The quantum defect of the 1s np series around a charge 6 with an inner particle of mass 9 and charge −1

In atomic units and in the continuum, with a fixed centre, H = p₁²/18 + p₂²/2 − 6/r₁ − 6/r₂ + 1/r₁₂. Write its levels with L = 1 and odd parity as −162 + εₙ, for n = 2, 3, …, and bound εₙ.

Final and intermediate bounds are rounded outwards (lower ones down, upper ones up), with their coefficients rounded in the safe direction. Gaps come from the printed bounds.

1. Projection. Let P put particle 1 in e^(−54r), at −162. States orthogonal to P lie above −81/2 − 18 = −117/2 even without repulsion. As ⟨r₁²⟩ = 1/972 ≤ 0.0321², Pr₁₂P ≤ √(r² + 0.0321²)P, with r = r₂. By Cauchy–Schwarz 1/r₁₂ ≥ P(Pr₁₂P)⁻¹P, so the εₙ lie above the p levels of V = −6/r + 1/√(r² + 0.0321²).

2. Tangents. With y = r/0.0321, the repulsion is 0.0321f(y)/r², where f = y²/√(1 + y²). Its slope y(y² + 2)/(1 + y²)^(3/2) rises until y = √2 and then stays above 1, so f lies above its tangents of slope at most 1, whose coefficients are rounded down here. Each gives a Coulomb potential with a 1/r² term, which is solved by lowering ℓ and n by some δ. The rows include the best of six tangents tried.
At y = 8/15, the line 0.836y − 0.196 gives V ≥ −5.164/r − 0.00630/r², δ = 1.5 − √(1.5² − 0.0126) ≤ 0.00421 and ε₂ ≥ −5.164²/(2·1.99579²) ≥ −3.3475.
At y = 3/4, the line 0.984y − 0.288 gives V ≥ −5.016/r − 0.00925/r², δ = 1.5 − √(1.5² − 0.0185) ≤ 0.00618 and ε₂ ≥ −5.016²/(2·1.99382²) ≥ −3.1646.
At y² = (√5 − 1)/2, the line y − 0.301 gives V ≥ −5/r − 0.00967/r², δ = 1.5 − √(1.5² − 0.01934) ≤ 0.00647 and ε₂ ≥ −5²/(2·1.99353²) ≥ −3.1454.

3. Trial states. The cloud of e^(−54r) has the potential 1/r − (54 + 1/r)e^(−108r) < 1/r. So outer orbitals of charge 5 give εₙ ≤ −25/(2n²), by min–max. In particular ε₂ ≤ −25/8 = −3.125.

Result: −3.1454 ≤ ε₂ ≤ −3.125. Relative to the fully screened binding energy, 25/8, the gaps are 7.1% (slope 0.836), 1.3% (slope 0.984) and 0.65% (slope 1). Higher up, with the best of these lines each time:
−1.3949 ≤ −5²/(2·2.99353²) ≤ ε₃ ≤ −25/18 ≤ −1.3888
−0.7838 ≤ −5²/(2·3.99353²) ≤ ε₄ ≤ −25/32 ≤ −0.7812
−0.34798 ≤ −5²/(2·5.99353²) ≤ ε₆ ≤ −25/72 ≤ −0.34722
−0.031271 ≤ −5²/(2·19.99353²) ≤ ε₂₀ ≤ −1/32 = −0.03125
Every member's quantum defect lies between 0 and 0.00647.

Second case. With a fixed centre, H = p₁²/18 + p₂²/2 − 8/r₁ − 8/r₂ + 1/r₁₂. Write its levels with L = 1 and odd parity as −288 + εₙ, for n = 2, 3, …, and bound εₙ.

1. Projection. Let P put particle 1 in e^(−72r), at −288. States orthogonal to P lie above −72 − 32 = −104 even without repulsion. As ⟨r₁²⟩ = 1/1728 ≤ 0.0241², Pr₁₂P ≤ √(r² + 0.0241²)P, with r = r₂. By Cauchy–Schwarz 1/r₁₂ ≥ P(Pr₁₂P)⁻¹P, so the εₙ lie above the p levels of V = −8/r + 1/√(r² + 0.0241²).

2. Tangents. With y = r/0.0241, the repulsion is 0.0241f(y)/r², where f = y²/√(1 + y²).
At y = 8/15, the line 0.836y − 0.196 gives V ≥ −7.164/r − 0.00473/r², δ = 1.5 − √(1.5² − 0.00946) ≤ 0.00316 and ε₂ ≥ −7.164²/(2·1.99684²) ≥ −6.4357.
At y = 3/4, the line 0.984y − 0.288 gives V ≥ −7.016/r − 0.00695/r², δ = 1.5 − √(1.5² − 0.0139) ≤ 0.00465 and ε₂ ≥ −7.016²/(2·1.99535²) ≥ −6.1818.
At y² = (√5 − 1)/2, the line y − 0.301 gives V ≥ −7/r − 0.00726/r², δ = 1.5 − √(1.5² − 0.01452) ≤ 0.00485 and ε₂ ≥ −7²/(2·1.99515²) ≥ −6.1549.

3. Trial states. The cloud of e^(−72r) has the potential 1/r − (72 + 1/r)e^(−144r) < 1/r. So outer orbitals of charge 7 give εₙ ≤ −49/(2n²), by min–max. In particular ε₂ ≤ −49/8 = −6.125.

Result: −6.1549 ≤ ε₂ ≤ −6.125. Relative to the fully screened binding energy, 49/8, the gaps are 5.1% (slope 0.836), 0.93% (slope 0.984) and 0.49% (slope 1). Higher up, with the best of these lines each time:
−2.7311 ≤ −7²/(2·2.99515²) ≤ ε₃ ≤ −49/18 ≤ −2.7222
−1.5350 ≤ −7²/(2·3.99515²) ≤ ε₄ ≤ −49/32 ≤ −1.5312
−0.6817 ≤ −7²/(2·5.99515²) ≤ ε₆ ≤ −49/72 ≤ −0.6805
−0.061280 ≤ −7²/(2·19.99515²) ≤ ε₂₀ ≤ −49/800 = −0.06125
Every member's quantum defect lies between 0 and 0.00485.

Third case. With a fixed centre, H = p₁²/18 + p₂²/2 − 12/r₁ − 12/r₂ + 1/r₁₂. Write its levels with L = 1 and odd parity as −648 + εₙ, for n = 2, 3, …, and bound εₙ.

1. Projection. Let P put particle 1 in e^(−108r), at −648. States orthogonal to P lie above −162 − 72 = −234 even without repulsion. As ⟨r₁²⟩ = 1/3888 ≤ 0.0161², Pr₁₂P ≤ √(r² + 0.0161²)P, with r = r₂. By Cauchy–Schwarz 1/r₁₂ ≥ P(Pr₁₂P)⁻¹P, so the εₙ lie above the p levels of V = −12/r + 1/√(r² + 0.0161²).

2. Tangents. With y = r/0.0161, the repulsion is 0.0161f(y)/r², where f = y²/√(1 + y²).
At y = 8/15, the line 0.836y − 0.196 gives V ≥ −11.164/r − 0.00316/r², δ = 1.5 − √(1.5² − 0.00632) ≤ 0.00211 and ε₂ ≥ −11.164²/(2·1.99789²) ≥ −15.6123.
At y = 3/4, the line 0.984y − 0.288 gives V ≥ −11.016/r − 0.00464/r², δ = 1.5 − √(1.5² − 0.00928) ≤ 0.00310 and ε₂ ≥ −11.016²/(2·1.9969²) ≥ −15.2162.
At y² = (√5 − 1)/2, the line y − 0.301 gives V ≥ −11/r − 0.00485/r², δ = 1.5 − √(1.5² − 0.0097) ≤ 0.00324 and ε₂ ≥ −11²/(2·1.99676²) ≥ −15.1742.

3. Trial states. The cloud of e^(−108r) has the potential 1/r − (108 + 1/r)e^(−216r) < 1/r. So outer orbitals of charge 11 give εₙ ≤ −121/(2n²), by min–max. In particular ε₂ ≤ −121/8 = −15.125.

Result: −15.1742 ≤ ε₂ ≤ −15.125. Relative to the fully screened binding energy, 121/8, the gaps are 3.2% (slope 0.836), 0.60% (slope 0.984) and 0.33% (slope 1). Higher up, with the best of these lines each time:
−6.737 ≤ −11²/(2·2.99676²) ≤ ε₃ ≤ −121/18 ≤ −6.722
−3.7874 ≤ −11²/(2·3.99676²) ≤ ε₄ ≤ −121/32 ≤ −3.7812
−1.6824 ≤ −11²/(2·5.99676²) ≤ ε₆ ≤ −121/72 ≤ −1.6805
−0.151300 ≤ −11²/(2·19.99676²) ≤ ε₂₀ ≤ −121/800 = −0.15125
Every member's quantum defect lies between 0 and 0.00324.